Lowest level of a polyomino of 15 squares with attractive walls

· A B C ·
· D E F G
H I J K ·
L M N O ·

In the union of these 15 unit squares, a particle has the energy ∫|∇ψ|² + ∮αψ², so that ∂ψ/∂n + αψ = 0 on the boundary. Here α = −0.5 on every wall. Bound the lowest eigenvalue λ, in the continuum. How does λ respond to a change of one wall?

Bounds are rounded outwards (lower ones down, upper ones up). Gaps come from the printed bounds.

A constant ψ gives λ ≤ (−0.5×18)/15 = −3/5. Along a straight run of squares, the energy per unit probability is at least the lowest level of an interval with the same length and end coefficients.

direction | runs | length | α at the ends | level ≥
along x | ABC | 3 | −0.5, −0.5 | −0.436
along x | DEFG, HIJK, LMNO | 4 | −0.5, −0.5 | −0.360
along y | ADIM, BEJN, CFKO | 4 | −0.5, −0.5 | −0.360
along y | G | 1 | −0.5, −0.5 | −1.090
along y | HL | 2 | −0.5, −0.5 | −0.596

No square's two runs are cheaper than G's, so slicing gives λ ≥ −1.45.

From above, try a piecewise bilinear ψ with these corner values:

 ·  6  5  6 10  ·
 ·  4  3  4  9 18
 5  3  2  3  8 18
 4  3  2  3  5  ·
 5  3  3  4  6  ·

Summed over A to O, ∫|∇ψ|² = (30 + 30 + 136 + 12 + 12 + 156 + 544 + 16 + 6 + 6 + 96 + 16 + 4 + 12 + 30)/6 = 553/3 and ∫ψ² = (744 + 744 + 1960 + 330 + 330 + 1374 + 6592 + 514 + 228 + 228 + 858 + 514 + 274 + 330 + 744)/36 = 3941/9. The integral of ψ² is 3413/3 where α = −0.5. So λ ≤ −6921/7882 ≤ −0.8780.

Hersch's method gives each shared edge its own number p, and adds p∫ψ² over that edge to the energy on one side and −p∫ψ² on the other, which changes nothing in total. Each square then separates into intervals with these Robin coefficients at their ends (α at walls), and λ is at least the lowest square's level. The table gives each interval's two coefficients and its ground state, with rounded constants and coordinates measured within the square, and adds up the exact levels, each rounded down.

square | x ends: ground state | y ends: ground state | level ≥
A | (−0.5, −0.11): cosh(0.830(1−x) − 0.13) | (0.43, −0.5): cosh(0.540y + 1.1) | −0.690 − 0.292 = −0.982
B | (0.11, −0.59): cosh(0.802x + 0.14) | (0.36, −0.5): cosh(0.579y + 0.73) | −0.644 − 0.336 = −0.980
C | (0.59, −0.5): sinh(0.446x + 0.99) | (−0.21, −0.5): cosh(0.884y − 0.24) | −0.200 − 0.781 = −0.981
D | (−0.5, −0.15): cosh(0.851(1−x) − 0.18) | (0.32, −0.43): cosh(0.507y + 0.74) | −0.725 − 0.257 = −0.982
E | (0.15, −0.67): cosh(0.862x + 0.18) | (0.21, −0.36): cosh(0.487y + 0.46) | −0.744 − 0.238 = −0.982
F | (0.67, −1.27): cosh(1.33x + 0.55) | (0.71, 0.21): cos(0.898y − 0.67) | −1.769 + 0.807 = −0.962
G | (1.27, −0.5): sin(0.328x + 0.25) | (−0.5, −0.5): cosh(1.04y − 0.52) | 0.107 − 1.090 = −0.983
H | (−0.5, 0.34): cosh(0.590(1−x) + 0.66) | (−0.04, −0.5): cosh(0.793y − 0.050) | −0.349 − 0.629 = −0.978
I | (−0.34, −0.18): cosh(0.742(1−x) − 0.25) | (−0.08, −0.32): cosh(0.656y − 0.12) | −0.551 − 0.431 = −0.982
J | (0.18, −0.7): cosh(0.880x + 0.21) | (0.03, −0.21): cosh(0.445y + 0.068) | −0.774 − 0.199 = −0.973
K | (0.7, −0.5): sinh(0.375x + 0.60) | (0.11, −0.71): cosh(0.915y + 0.12) | −0.141 − 0.837 = −0.978
L | (−0.5, 0.24): cosh(0.644(1−x) + 0.39) | (−0.5, 0.04): cosh(0.751(1−y) + 0.053) | −0.416 − 0.564 = −0.980
M | (−0.24, −0.19): cosh(0.668(1−x) − 0.29) | (−0.5, 0.08): cosh(0.729(1−y) + 0.11) | −0.447 − 0.532 = −0.979
N | (0.19, −0.43): cosh(0.591x + 0.33) | (−0.5, −0.03): cosh(0.788(1−y) − 0.038) | −0.349 − 0.621 = −0.970
O | (0.43, −0.5): cosh(0.540x + 1.1) | (−0.5, −0.11): cosh(0.830(1−y) − 0.13) | −0.292 − 0.690 = −0.982

Hence λ ≥ −0.983, set by G. Subdividing tightens this. Each row below uses the optimal p on its grid for the lower bound, and Rayleigh–Ritz with piecewise biquadratic functions for the upper one. Graded parts grow as 1:3:5:… from both ends.

parts per side | numbers p | functions | lower | upper | gap/(−upper) | time
1 | 21 | 79 | −0.980 | −0.957 | 2.4% | 9 ms
2 equal | 102 | 277 | −0.974 | −0.961 | 1.4% | 20 ms
4 graded | 444 | 1033 | −0.9667 | −0.9633 | 0.35% | 40 ms
8 graded | 1848 | 3985 | −0.96459 | −0.96369 | 0.093% | 0.1 s
16 graded | 7536 | 15649 | −0.96400 | −0.96376 | 0.025% | 0.7 s

With a single wall changed, the same two methods give these enclosures of λ, for seven of the ten walls.

wall | α | lower | upper
right of C | −0.5 → 0 | −0.9105 | −0.9098
top of G | −0.5 → 0 | −0.8084 | −0.8083
top of H | −0.5 → 0 | −0.9593 | −0.9587
left of HL | −0.5 → 0 | −0.9573 | −0.9567
bottom of LMNO | −0.5 → 0 | −0.9461 | −0.9455
top of ABC | −0.5 → 0 | −0.9088 | −0.9081
left of AD | −0.5 → 0 | −0.9500 | −0.9495